A one-dimensional cluster A₂BC with contact forces

The real line holds two bosons A of mass 1, one particle B of mass 4 and one particle C of mass 1. H = Σpᵢ²/2mᵢ + Σgᵢⱼδ(xᵢ − xⱼ) over six pairs (ħ = 1), where g(AA) = −1, g(AB) = −2, g(AC) = −1 and g(BC) = −4. Is A₂BC stable, and where is the bottom E of its spectrum?

Decimal bounds, including those on the margin of stability, are rounded outwards (lower ones down, upper ones up). Percentages come from the printed bounds.

A pair of reduced mass μ has the cusp exp(−κ|x|), with κ = −μg: κ(AA) = 1 × 1/2 = 1/2, κ(AB) = 2 × 4/5 = 8/5, κ(AC) = 1 × 1/2 = 1/2 and κ(BC) = 4 × 4/5 = 16/5. So A₂ is bound at −½ × 1/2 × 1 = −1/4, AB is bound at −½ × 8/5 × 2 = −8/5, AC is bound at −½ × 1/2 × 1 = −1/4 and BC is bound at −½ × 16/5 × 4 = −32/5.

Hall–Post: the internal kinetic energy is the sum of the pairs' relative ones with weights (mᵢ + mⱼ)/7, and each weight divides that pair's energy. That gives E ≥ −(1/4)/(2/7) − 2 × (8/5)/(5/7) − 2 × (1/4)/(2/7) − (32/5)/(5/7) = −3213/200 = −16.0650.

Barta: E is at least the least Hψ/ψ of any positive ψ. The product ψ of the six cusps cancels every δ, and decays in each gap at the rate a = Σκ of the pairs spanning it. With vᵢ = −∂ᵢ ln ψ/mᵢ, the six orderings up to reflection have
ordering | a | v | Hψ/ψ = −Σ½mv² | probability, rounded to sum to 1
AABC | 13/5, 21/5, 21/5 | −13/5, −8/5, 0, 21/5 | −169/50 − 32/25 − 441/50 = −337/25 | 0.2315
AACB | 13/5, 21/5, 32/5 | −13/5, −8/5, −11/5, 8/5 | −169/50 − 32/25 − 121/50 − 128/25 = −61/5 | 0.1519
ABAC | 13/5, 29/5, 21/5 | −13/5, −4/5, 8/5, 21/5 | −169/50 − 32/25 − 32/25 − 441/50 = −369/25 | 0.1677
ABCA | 13/5, 29/5, 13/5 | −13/5, −4/5, 16/5, 13/5 | −169/50 − 32/25 − 128/25 − 169/50 = −329/25 | 0.2708
ACAB | 13/5, 29/5, 32/5 | −13/5, −16/5, −3/5, 8/5 | −169/50 − 128/25 − 9/50 − 128/25 = −69/5 | 0.1100
BAAC | 32/5, 29/5, 21/5 | −8/5, 3/5, 8/5, 21/5 | −128/25 − 9/50 − 32/25 − 441/50 = −77/5 | 0.0681
The least value, in BAAC, proves E ≥ −77/5 = −15.4000. The probabilities go as 1/Πa, and averaging with their unrounded values gives E ≤ −13.5794.

The v need not be a gradient. Squaring ∂ᵢ + mᵢvᵢ proves E ≥ −max Σ½mv² whenever the separation speeds of two neighbours, before and after their exchange, add up to at least −2g: 2 for AA, 4 for AB, 2 for AC and 8 for BC. The optimum rounds to this, with v reversed and negated in mirror images.
ordering | v | Σ½mv²
AABC | −2.68, −1.68, 0.06, 4.15 | 13.62085
AACB | −2.77, −1.77, −2.22, 1.69 | 13.5793
ABAC | −2.62, −0.73, 1.53, 3.99 | 13.6285
ABCA | −2.65, −0.82, 3.18, 2.72 | 13.61145
ACAB | −2.74, −3.03, −0.58, 1.59 | 13.56865
BAAC | −1.52, 0.59, 1.59, 3.88 | 13.5861
In ABCA, for instance, AB has 1.83 + 2.17 = 4 with BACA, BC has 4 + 4 = 8 with ACBA and CA has −0.46 + 2.46 = 2 with ABAC. Hence E ≥ −13.6285.

For an upper bound, let the rate in a gap depend freely on the two groups that it separates: a = 2.7 for A–ABC, 6.5 for B–A₂C, 4.1 for C–A₂B, 4.3 for A₂–BC and 5.8 for AB–AC.
ordering | probability | v | Σ½mv² | contacts Σga
AABC | 0.2340 | −2.7, −1.6, 0.05, 4.1 | 13.34 | −2.7 − 8.6 − 16.4 = −27.7
AACB | 0.1476 | −2.7, −1.6, −2.2, 1.625 | 12.63 | −2.7 − 4.3 − 26 = −33
ABAC | 0.1735 | −2.7, −0.775, 1.7, 4.1 | 14.70 | −5.4 − 11.6 − 4.1 = −21.1
ABCA | 0.2634 | −2.7, −0.775, 3.1, 2.7 | 13.30 | −5.4 − 23.2 − 2.7 = −31.3
ACAB | 0.1094 | −2.7, −3.1, −0.7, 1.625 | 13.98 | −2.7 − 5.8 − 13 = −21.5
BAAC | 0.0721 | −1.625, 0.7, 1.7, 4.1 | 15.38 | −13 − 5.8 − 4.1 = −22.9
The unrounded entries give E ≤ −13.5877, and sums of 3, 8 and 24 such functions, with identical particles told apart and then symmetrized, give −13.5926, −13.5952 and −13.5959 (0.76 s).

Against E ≤ −13.5959, relative gaps are 18% for Hall–Post, 13% for Barta and 0.071% for the unrounded v, whose bound is −13.6055 (20 ms). Uncertified, the optimum's multipliers (and the trial state) give probability 0.264 (0.267) to ABCA, 0.228 (0.230) to AABC and 0.180 (0.176) to ABAC, the trial state's three likeliest orderings, while ⟨δ⟩ is 1.42 (1.42) for AA, 2.17 (2.17) for AB, 1.66 (1.65) for AC and 3.45 (3.45) for BC.

The same bound on the fragments gives thresholds of at least −9.3498 for A + ABC, −133/20 for A₂ + BC, at least −4.2300 for C + A₂B, −37/20 for AB + AC and −1 for B + A₂C. So A₂BC is stable, by at least 4.2461, or about 31% of |E|.